Spin conditions in density-matrix bounds: BNO with N–O at 1.7 Å, (6e, 5o)

The model geometry, chosen for the triplet, is linear, with these bond lengths in Å: B–N 1.27; N–O 1.20. From there N–O is set to 1.7 Å, the pieces moving rigidly. H is the Coulomb Hamiltonian of 6 electrons in the 5 natural orbitals of a CASSCF/cc-pVDZ solution, averaged equally over ³B₂ and ¹B₂, with 7 inner orbitals (5 a₁, 1 b₁, 1 b₂) kept full. This finite model is defined by its integrals in double precision, and its lower bounds say nothing about the continuum.

Orbitals (C2v labels; main atomic weights):
1 (b₁): mixed π; O 2p 65%, N 2p 22%
2 (a₁): σ(N–O); O 2p 51%, N 2p 38%
3 (b₂): O 2pπ
4 (a₁): σ on B; B 2s 55%, B 2p 43%
5 (a₁): σ*(N–O); O 2p 47%, N 2p 35%

The determinant Φ with occupations |22110⟩ and unpaired spins up lies at −153.7326 hartree. E is H's lowest triplet eigenvalue, in millihartree (mEh) from there, and −E will be called the correlation energy. How much does each way of imposing the spin tighten the lower bound, and can the bounds order the triplet and the singlet of this H?

Energy bounds are rounded outwards (lower ones down, upper ones up). The gaps and percentages that follow come from the printed numbers, and are rounded up where marked ≤.

⟨H⟩ is linear in the one- and two-electron density matrices (the moments), so its minimum under conditions that every state obeys is a lower bound, here certified in interval arithmetic. The minimizing moments are called the optimum. With annihilators a, occupations n = a†a and their total N, ⟨B†B⟩ ≥ 0 for any linear combination B of monomials aa (D), a†a† (Q) or a†a (G). For aaa (T1) or a†aa (T2), the three-electron terms cancel in ⟨B†B + BB†⟩ ≥ 0. T2′ is ⟨B†B + CC†⟩ ≥ 0, where C is of type a†aa and B adds single annihilators to it.

Full CI (12 ³B₂ functions) gives a state Ψ with the leading weights |22110⟩ 0.9239, |20112⟩ 0.0599, |21111⟩ 0.0125, |02112⟩ 0.0014, |21102⟩ 0.0012, |20121⟩ 0.0008 and occupations 1.997, 1.865, 1.000, 1.000, 0.139. Ψ proves E ≤ −62.801 and is numerically exact, so a lower bound's gap to that is its own slack. The lowest singlet (¹B₂, led by |22110⟩ 0.926, |20112⟩ 0.061) is at most −59.860 and the lowest quintet (⁵A₂, led by |12111⟩ 0.993, |11112⟩ 0.0066) is at most 89.5.

With only ⟨X(N − 6)⟩ = 0, for X = 1 or a†a, every spin is admitted. ⟨X(S_z − 1)⟩ = 0 admits every S ≥ 1. ⟨S²⟩ = 2 on spin-averaged moments admits mixtures, such as 2/3 singlet and 1/3 quintet (2/3×0 + 1/3×6 = 2). Those trial states give 2/3×(−59.860) + 1/3×89.5 ≈ −10.1, which is above E, so this mixture does no harm. One can also fix ⟨S²⟩ together with any S_z of the triplet. In the top component, S_z = 1, which is Ψ's and has 4 ↑ and 2 ↓ electrons, ⟨S₋S₊⟩ = 2 − 1×2 = 0, so ⟨XS₊⟩ = 0 as well.

Lower bounds on E, with gaps over the correlation energy:
imposed | moments | DQG | DQG+T1 | DQG+T1+T2′ | seconds | ⟨S²⟩ at DQG
no spin | 76 | −67.64 (7.7%) | −63.686 (1.4%) | −62.812 (0.018%) | 0.05/0.08/0.2 | 1.86
S², averaged | 76 | −67.47 (7.4%) | −63.572 (1.2%) | −62.805 (0.0064%) | 0.06/0.08/0.2 | 2.00
S_z = 1 alone | 165 | −62.802 (≤ 0.0016%) | −62.802 (≤ 0.0016%) | −62.802 (≤ 0.0016%) | 0.1/0.1/0.4 | 2.00
S², S_z = 0 | 165 | −66.94 (6.6%) | −63.353 (0.88%) | −62.802 (≤ 0.0016%) | 0.1/0.2/0.6 | 2.00
S², S_z = 1, S₊ | 165 | −62.802 (≤ 0.0016%) | −62.802 (≤ 0.0016%) | −62.802 (≤ 0.0016%) | 0.1/0.2/0.4 | 2.00

The top component closes 99.98% of the averaged DQG gap. In a true triplet, the projection theorem gives that component's n↑, n↓ = n/2 ± 1/2 ⟨s·S⟩ for an orbital with occupation n and spin s. At the DQG optima (uncertified):
orbital | n↑, n↓ in Ψ | top component | averaged n | averaged ⟨s·S⟩ | implied n↑, n↓
1 | 0.999, 0.999 | 0.999, 0.999 | 1.979 | 0.015 | 0.997, 0.982
2 | 0.937, 0.928 | 0.937, 0.928 | 1.853 | 0.020 | 0.937, 0.917
3 | 0.993, 0.007 | 0.993, 0.007 | 1.017 | 1.014 | 1.016, 0.002
4 | 0.998, 0.001 | 0.998, 0.001 | 1.002 | 0.956 | 0.979, 0.023
5 | 0.073, 0.065 | 0.073, 0.065 | 0.149 | −0.005 | 0.072, 0.077
No triplet has n₃↑ = 1.016.

With averaged moments, the DQG optimum violates T1, for example on orbitals 2 [σ(N–O)], 4 [σ on B] and 5 [σ*(N–O)]. For B = a₅↑a₄↑a₂↑ (braces are anticommutators), {B†, B} = n₂↑n₄↑n₅↑ + (1−n₂↑)(1−n₄↑)(1−n₅↑) = 1 − n₂↑ − n₄↑ − n₅↑ + n₂↑n₄↑ + n₂↑n₅↑ + n₄↑n₅↑ has the mean 0.005 in the averaged Ψ, but −0.009 in that optimum.

With averaged moments, the DQG optimum violates T2, for example on orbitals 4 [σ on B] and 5 [σ*(N–O)]. For B = a†₅↓a₅↑a₄↑, {B†, B} = n₄↑n₅↑(1−n₅↓) + (1−n₄↑)(1−n₅↑)n₅↓ = n₅↓ + n₄↑n₅↑ − n₄↑n₅↓ − n₅↑n₅↓ has the mean 0.007 in the averaged Ψ, but −0.016 in that optimum.

The singlet is bounded with averaged moments and ⟨S²⟩ = 0. With the top component's bounds and the two trial energies, that encloses its height above the triplet.
conditions | singlet ≥ | at least | at most
DQG | −62.97 | −62.97 − (−62.801) = −0.169 | −59.860 − (−62.802) = 2.942
DQG+T1 | −60.096 | −60.096 − (−62.801) = 2.705 | −59.860 − (−62.802) = 2.942
DQG+T1+T2′ | −59.861 | −59.861 − (−62.801) = 2.940 | −59.860 − (−62.802) = 2.942
DQG+T1 proves that the triplet is the lower of the two in these orbitals, and the last rung pins the splitting to a width of 0.002, or 0.068% of the trial energies' difference.